A Schur complement for the Ising model in a tilted field on a trigonal bipyramid

The bonds ⟨ij⟩ are 1–2, 1–3, 1–4, 1–5, 2–3, 2–4, 2–5, 3–4, 3–5. With Pauli matrices, H = Σ J ZᵢZⱼ − Σ h Xᵢ − Σ b Zᵢ. Enclose the lowest eigenvalue E₀ for
  (a) J = −3 on 1–2, 1–3, 2–3 and 2 elsewhere; h = 3 on sites 4, 5 and 1 elsewhere; b = 2
  (b) J = −1; h = 1; b = 2

Bounds, including intermediate ones, are rounded outwards (lower ones down, upper ones up). Percentages come from the rounded numbers as printed.

(a) No off-diagonal element is positive, so by Perron–Frobenius some ground state is nonnegative and has every symmetry. Up to the site permutations (1 2 3), (1 2) and (4 5), the amplitudes (with their weights) are ψ₁ on ↑↑↑↑↑ (1), ψ₂ on ↓↑↑↑↑ (3), ψ₃ on ↑↑↑↓↑ (2), ψ₄ on ↓↓↑↑↑ (3), ψ₅ on ↓↑↑↓↑ (6), ψ₆ on ↑↑↑↓↓ (1), ψ₇ on ↓↓↓↑↑ (1), ψ₈ on ↓↓↑↓↑ (6), ψ₉ on ↓↑↑↓↓ (3), ψ₁₀ on ↓↓↓↓↑ (2), ψ₁₁ on ↓↓↑↓↓ (3), ψ₁₂ on ↓↓↓↓↓ (1). The weight w counts the configurations that share an amplitude. H is symmetric for the squared norm Σ wψ², and ⟨H⟩ = Σ wψ(Hψ)/Σ wψ². On the amplitudes, H acts as
  (Hψ)₁ = −7ψ₁ − 3ψ₂ − 6ψ₃
  (Hψ)₂ = −ψ₁ + ψ₂ − 2ψ₄ − 6ψ₅
  (Hψ)₃ = −3ψ₁ − 15ψ₃ − 3ψ₅ − 3ψ₆
  (Hψ)₄ = −2ψ₂ − 3ψ₄ − ψ₇ − 6ψ₈
  (Hψ)₅ = −3ψ₂ − ψ₃ + ψ₅ − 2ψ₈ − 3ψ₉
  (Hψ)₆ = −6ψ₃ − 23ψ₆ − 3ψ₉
  (Hψ)₇ = −3ψ₄ − 19ψ₇ − 6ψ₁₀
  (Hψ)₈ = −3ψ₄ − 2ψ₅ + 5ψ₈ − ψ₁₀ − 3ψ₁₁
  (Hψ)₉ = −6ψ₅ − ψ₆ + ψ₉ − 2ψ₁₁
  (Hψ)₁₀ = −3ψ₇ − 3ψ₈ − 3ψ₁₀ − 3ψ₁₂
  (Hψ)₁₁ = −6ψ₈ − 2ψ₉ + 13ψ₁₁ − ψ₁₂
  (Hψ)₁₂ = −6ψ₁₀ − 3ψ₁₁ + 13ψ₁₂

Single out ψ₆, which has the lowest diagonal entry. Call its index a, and write Hₐₖ for the coefficient of ψₖ in (Hψ)ₐ. The block Q of the other amplitudes has no positive off-diagonal element. So for any positive vector u, it exceeds the diagonal matrix of the ratios dₖ = (Qu)ₖ/uₖ by a sum of squares. Eliminating those amplitudes then proves H ≥ E, if E is below every dₖ and Σₖ HₐₖHₖₐ/(dₖ − E) ≤ Hₐₐ − E. With u = (2, 1, 4, 1, 1, 2, 1, 1, 1, 1, 1) the ratios are −41/2, −9, −69/4, −13, −11, −47/2, −4, −7, −15, 4, 4, and E = −25.38 passes:
  18/(−69/4 + 25.38) + 3/(−7 + 25.38) ≤ 2.3773 ≤ −23 + 25.38 = 2.38.

With u = (5, 1, 13, 1, 1, 2, 1, 2, 1, 1, 1) the ratios are −116/5, −12, −213/13, −13, −23, −47/2, −4, −3, −15, 2, 4, and E = −25.19 passes:
  18/(−213/13 + 25.19) + 3/(−3 + 25.19) ≤ 2.1794 ≤ −23 + 25.19 = 2.19.

For an upper bound, ψ = (3, 0, 8, 0, 0, 24, 0, 0, 1, 0, 0, 0) has Hψ = (−69, −3, −201, 0, −11, −603, 0, 0, −23, 0, −2, 0) and ⟨H⟩ = (−207 − 3216 − 14472 − 69)/(9 + 128 + 576 + 3) = −4491/179 ≤ −25.0893. Second-order perturbation theory, Hₐₐ − Σₖ HₐₖHₖₐ/(Hₖₖ − Hₐₐ), gives −23 − 9/4 − 1/8 = −25.375, provably too low.

Hence −25.19 ≤ E₀ ≤ −25.0893, a gap of 4.8% of the trial energy's depth below the best unsymmetrized configuration (at −23). Numerically (uncertified) E₀ ≈ −25.1367, so the lower bound has 53% of the slack.

(b) Now
  (Hψ)₁ = −19ψ₁ − 3ψ₂ − 2ψ₃
  (Hψ)₂ = −ψ₁ − 7ψ₂ − 2ψ₄ − 2ψ₅
  (Hψ)₃ = −ψ₁ − 9ψ₃ − 3ψ₅ − ψ₆
  (Hψ)₄ = −2ψ₂ + ψ₄ − ψ₇ − 2ψ₈
  (Hψ)₅ = −ψ₂ − ψ₃ − ψ₅ − 2ψ₈ − ψ₉
  (Hψ)₆ = −2ψ₃ + ψ₆ − 3ψ₉
  (Hψ)₇ = −3ψ₄ + 5ψ₇ − 2ψ₁₀
  (Hψ)₈ = −ψ₄ − 2ψ₅ + 3ψ₈ − ψ₁₀ − ψ₁₁
  (Hψ)₉ = −2ψ₅ − ψ₆ + 5ψ₉ − 2ψ₁₁
  (Hψ)₁₀ = −ψ₇ − 3ψ₈ + 3ψ₁₀ − ψ₁₂
  (Hψ)₁₁ = −2ψ₈ − 2ψ₉ + 5ψ₁₁ − ψ₁₂
  (Hψ)₁₂ = −2ψ₁₀ − 3ψ₁₁ + ψ₁₂

Single out ψ₁. With u = (1, …, 1) the ratios are −11, −13, −4, −6, −4, 0, −2, 0, −2, 0, −4, and E = −19.65 passes:
  3/(−11 + 19.65) + 2/(−13 + 19.65) ≤ 0.6476 ≤ −19 + 19.65 = 0.65.

With u = (3, 4, 1, 1, 1, 1, 1, 1, 1, 1, 1) the ratios are −25/3, −10, −8, −11, −10, 0, −2, 0, −2, 0, −4, and E = −19.49 passes:
  3/(−25/3 + 19.49) + 2/(−10 + 19.49) ≤ 0.4797 ≤ −19 + 19.49 = 0.49.

For an upper bound, ψ = (12, 1, 1, 0, 0, 0, 0, 0, 0, 0, 0, 0) has Hψ = (−233, −19, −21, −2, −2, −2, 0, 0, 0, 0, 0, 0) and ⟨H⟩ = (−2796 − 57 − 42)/(144 + 3 + 2) = −2895/149 ≤ −19.4295. Second-order perturbation theory gives −19 − 1/4 − 1/5 = −19.45, within the bounds.

Hence −19.49 ≤ E₀ ≤ −19.4295, a gap of 14% of the trial energy's depth below the best unsymmetrized configuration (at −19). Numerically E₀ ≈ −19.4490, so the lower bound has 68% of the slack.